A particle in a convex octagon

The vertices are A(0, 0), B(1, 0), C(6, 2), D(8, 3), E(8, 6), F(2, 5), G(1, 4) and H(0, 1). Bound the lowest eigenvalue λ of the continuum −∇² with hard walls.

Bounds are rounded outwards (lower ones down, upper ones up), and mean energies are rounded up.

Each side has a linear function d that vanishes on it, and a point's distance from it is d/|∇d|.

side | function | length | value at (3, 3) | length/distance
AB | d₁ = y | 1 | 3 | 1/3
BC | d₂ = 5y + 2 − 2x | √29 | 11 | 29/11
CD | d₃ = 2y + 2 − x | √5 | 5 | 1
DE | d₄ = 8 − x | 3 | 5 | 3/5
EF | d₅ = x + 28 − 6y | √37 | 13 | 37/13
FG | d₆ = x + 3 − y | √2 | 3 | 2/3
GH | d₇ = 3x + 1 − y | √10 | 7 | 10/7
HA | d₈ = x | 1 | 3 | 1/3

The area is S = 30, the perimeter P = 23.280, and the last column adds up to Q = 9.8444. As 5d₂ + 3d₅ + 7d₆ = 115, the inradius is R ≤ 115/(5√29 + 3√37 + 7√2) ≤ 2.089. With j = 2.4048255… the first zero of J₀, the classical inequalities for convex regions give:

name | inequality | bound
Hersch | λ ≥ (π/2R)² | 0.5654
Makai | λ ≥ (πP/4S)² | 0.3714
Faber–Krahn | λ ≥ πj²/S | 0.6056
Pólya–Szegő | λ ≤ j²Q/2S | 0.9489
Pólya | λ ≤ (πP/2S)² | 1.486

Next, |∇ψ|² = (1/10)(∂xψ − 3∂yψ)² + (1/10)(3∂xψ + ∂yψ)². The longest chords in these directions are (23/17)×(1, −3) (between F and (57/17, 16/17)) and (8/3)×(3, 1) (between H and (8, 11/3)). On a chord t×v, the squared derivative along v costs at least π²/t², so λ ≥ π²(289/5290 + 9/640) ≥ 0.6779.

Barta's bound is the infimum of −∇²φ/φ for a positive φ. With φ = d₁^0.4 d₂^0.6 d₃^0.4 d₄^0.6 d₅^0.9 d₆^0.1 d₇^0.5 d₈^0.5 that ratio is

0.24/d₁² + 6.96/d₂² + 1.2/d₃² + 0.24/d₄² + 3.33/d₅² + 0.18/d₆² + 2.5/d₇² + 0.25/d₈² − 2.4/(d₁d₂) − 0.64/(d₁d₃) + 4.32/(d₁d₅) + 0.08/(d₁d₆) + 0.4/(d₁d₇) − 5.76/(d₂d₃) − 1.44/(d₂d₄) + 34.56/(d₂d₅) + 0.84/(d₂d₆) + 6.6/(d₂d₇) + 1.2/(d₂d₈) − 0.48/(d₃d₄) + 9.36/(d₃d₅) + 0.24/(d₃d₆) + 2/(d₃d₇) + 0.4/(d₃d₈) + 1.08/(d₄d₅) + 0.12/(d₄d₆) + 1.8/(d₄d₇) + 0.6/(d₄d₈) − 1.26/(d₅d₆) − 8.1/(d₅d₇) − 0.9/(d₅d₈) − 0.4/(d₆d₇) − 0.1/(d₆d₈) − 1.5/(d₇d₈).

Exact Bernstein coefficients on 35 triangles show it to be at least 0.633. At (3.3, 3.1), where d = (3.1, 10.9, 4.9, 4.7, 12.7, 3.2, 7.8, 3.3), it is 0.6344. This bound is at least as good as Faber–Krahn's.

Crouzeix–Raviart elements prove λ₂ ≥ 1.36, so Temple's bound is mean − variance/(1.36 − mean). The trial states are d₁d₂d₃d₄d₅d₆d₇d₈ times a polynomial. The mean energy and variance below belong to the polynomial that is best for Temple, and Rayleigh's upper bound has its own.

degree | terms | mean | variance | Temple | Rayleigh | gap/Rayleigh | time
0 | 1 | 1.217 | 1.02 | no bound | 1.217 | – | 10 ms
1 | 3 | 1.0037 | 0.715 | no bound | 0.9860 | – | 9 ms
2 | 6 | 0.9606 | 0.673 | no bound | 0.9125 | – | 9 ms
4 | 15 | 0.9383 | 0.607 | no bound | 0.8583 | – | 10 ms
6 | 28 | 0.9178 | 0.555 | no bound | 0.8407 | – | 30 ms
8 | 45 | 0.8937 | 0.479 | no bound | 0.8346 | – | 50 ms

Lehmann–Goerisch with 1146 quintic finite-element functions gives 0.8299879 ≤ λ ≤ 0.8299884. At C, with 175.2°, ψ grows as r^1.03, but these polynomials as r².